Closed-walk bounds for the Γ-matrix Kitaev model on a 1/4-depleted simple cubic lattice, K = (2, 3, 3, 3)

Spins 3/2, each with five anticommuting Hermitian matrices Γ that square to 1, sit on an infinite simple cubic lattice with 1/4 of its sites removed. Its 3D cell has three sites (A1, A2, B), and A1(1,0,0) is A1 shifted by (1,0,0) cells. Each cell's seven bonds form four symmetry classes:
class 1, K₁ = 2: A1–A1(1,0,0), A2–A2(1,0,0) (making chains)
class 2, K₂ = 3: B–B(1,0,0) (making chains)
class 3, K₃ = 3: A1–A2, A1–A2(0,−1,0) (making chains)
class 4, K₄ = 3: A1–B(0,0,1), A2–B (making three-site paths)
A site uses a different Γ for each of its bonds in H = Σ K ΓᵢΓⱼ. Bound the ground-state energy per site, e, without assuming a flux sector.

Bounds are rounded outwards (lower ones down, upper ones up), and any percentage after “over” down. Gaps come from the printed bounds.

Kitaev's mapping turns H into free Majorana fermions with conserved bond signs uᵢⱼ = −uⱼᵢ = ±1. For the best signs, e = −⟨|ε|⟩/2, averaged over the eigenvalues ε of Mᵢⱼ = iKuᵢⱼ. Row sums show |ε| ≤ 13. The moments μₙ = ⟨εⁿ⟩ count closed walks, and odd loops cancel against their reverses. Let w₁, w₂, w₃, w₄, w₅, w₆, w₇ be the mean product of iu around these loops, from −1 (π flux) to 1:
w₁: A2–B–B(1,0,0)–A2(1,0,0), two squares a cell
w₂: A1–A2–A2(1,0,0)–A1(1,0,0), two squares a cell
w₃: A1–A2–B–B(1,0,0)–A2(1,0,0)–A1(1,0,0), four hexagons a cell
w₄: A2–B–B(1,0,0)–B(2,0,0)–A2(2,0,0)–A2(1,0,0), two hexagons a cell
w₅: A1–A2–A2(1,0,0)–A1(1,0,0)–A2(1,−1,0)–A2(0,−1,0), two hexagons a cell
w₆: A1–A1(1,0,0)–B(1,0,1)–A2(1,0,1)–A2(0,0,1)–B(0,0,1), one hexagon a cell
w₇: A1–A2–A2(1,0,0)–A2(2,0,0)–A1(2,0,0)–A1(1,0,0), two hexagons a cell
With ΣK² = 35 at A1 and 36 at B,
  μ₂ = 106/3
  μ₄ = 2206 + 288w₁ + 192w₂
  μ₆ = 491584/3 + 47952w₁ + 32832w₂ + 7776w₃ + 2592w₄ + 2592w₅ + 1296w₆ + 1152w₇
  μ₈ = 39931202/3 + 6157440w₁ + 4321920w₂ + 1731456w₃ + 615168w₄ + 587520w₅ + 305856w₆ + 284160w₇ + 988944v
where −1 ≤ v ≤ 1 averages the 66 further loops a cell that 8 steps can trace.

Cauchy–Schwarz gives e ≥ −√μ₂/2 ≥ −2.9721. An even polynomial that touches t = |ε| from above at 4 and 8 uses more:
  180224 + 19200t² − 192t⁴ + t⁶ − 110592t = (t − 4)²(t − 8)²(176 + 24t + t²) ≥ 0.
Averaging gives 110592⟨|ε|⟩ ≤ 1796800/3 − 7344w₁ − 4032w₂ + 7776w₃ + 2592w₄ + 2592w₅ + 1296w₆ + 1152w₇, which is at most 1877152/3, at w₁ = −1, w₂ = −1, w₃ = 1, w₄ = 1, w₅ = 1, w₆ = 1 and w₇ = 1. So e ≥ −58661/20736 > −2.8290.

For a trial sector, take u = 1 along each bond as listed, but −1 on A1–A1(1,0,0), B–B(1,0,0), A1–A2 and A2(0,0,1)–A2(1,0,1), repeated by (1,0,0), (0,1,2) and (0,1,0). Then w₁ = −1, w₂ = −1, w₃ = 1, w₄ = 1, w₅ = 1, w₆ = 1 and w₇ = 1, and this sector has μ₄ = 1726 and μ₆ = 295456/3. Hölder's inequality gives e ≤ −√(μ₂³/μ₄)/2 ≤ −2.5277, and polynomials under |ε| of degree 8 and 32 give −2.7386 and −2.8031. An uncertified band sum is −2.8044.

Any even polynomial above |ε| on [0, 13] bounds e from below once every loop is given its worst flux. A linear program picks one of each degree, and Sturm's theorem checks it. The last two columns describe the uncertified optimum, and like the gap they use the loop relations.
degree | loop types | e ≥ | with loop relations | relative gap to −2.8031 | touches at t | w₁, w₂, w₃, w₄
2 | 0 | −2.9721 | −2.9721 | 6.0% | 5.9 | –
4 | 2 | −2.9137 | −2.9137 | 3.9% | 5.6, 13.0 | −1, −1
6 | 7 | −2.8285 | −2.8285 | 0.91% | 4.1, 7.8 | −1, −1, 1, 1
8 | 24 | −2.8285 | −2.8242 | 0.75% | 4.0, 7.7, 13.0 | −1, −1, 1, 1
10 | 113 | −2.8285 | −2.8128 | 0.35% | 3.5, 6.6, 8.6 | −0.99, −0.99, 1, 1
The 3720 loop relations at degree 10 are among the linear inequalities that follow when two loops' signs fix that of a third.

The best lower bound is the table's entry for degree 10 with loop relations, from a separate polynomial that isn't printed. So −2.8128 ≤ e ≤ −2.8031. At degree 10 with the loop relations, w₁ ≥ −0.87 would force e ≥ −2.8030, so over 93% of those squares have π flux; and w₂ ≥ −0.84 would force e ≥ −2.8026, so over 92% of those squares have π flux; and w₃ ≤ 0.85 would force e ≥ −2.8025, so over 92% of those hexagons have zero flux. Only w₁, w₂ and w₃ were tested in this way.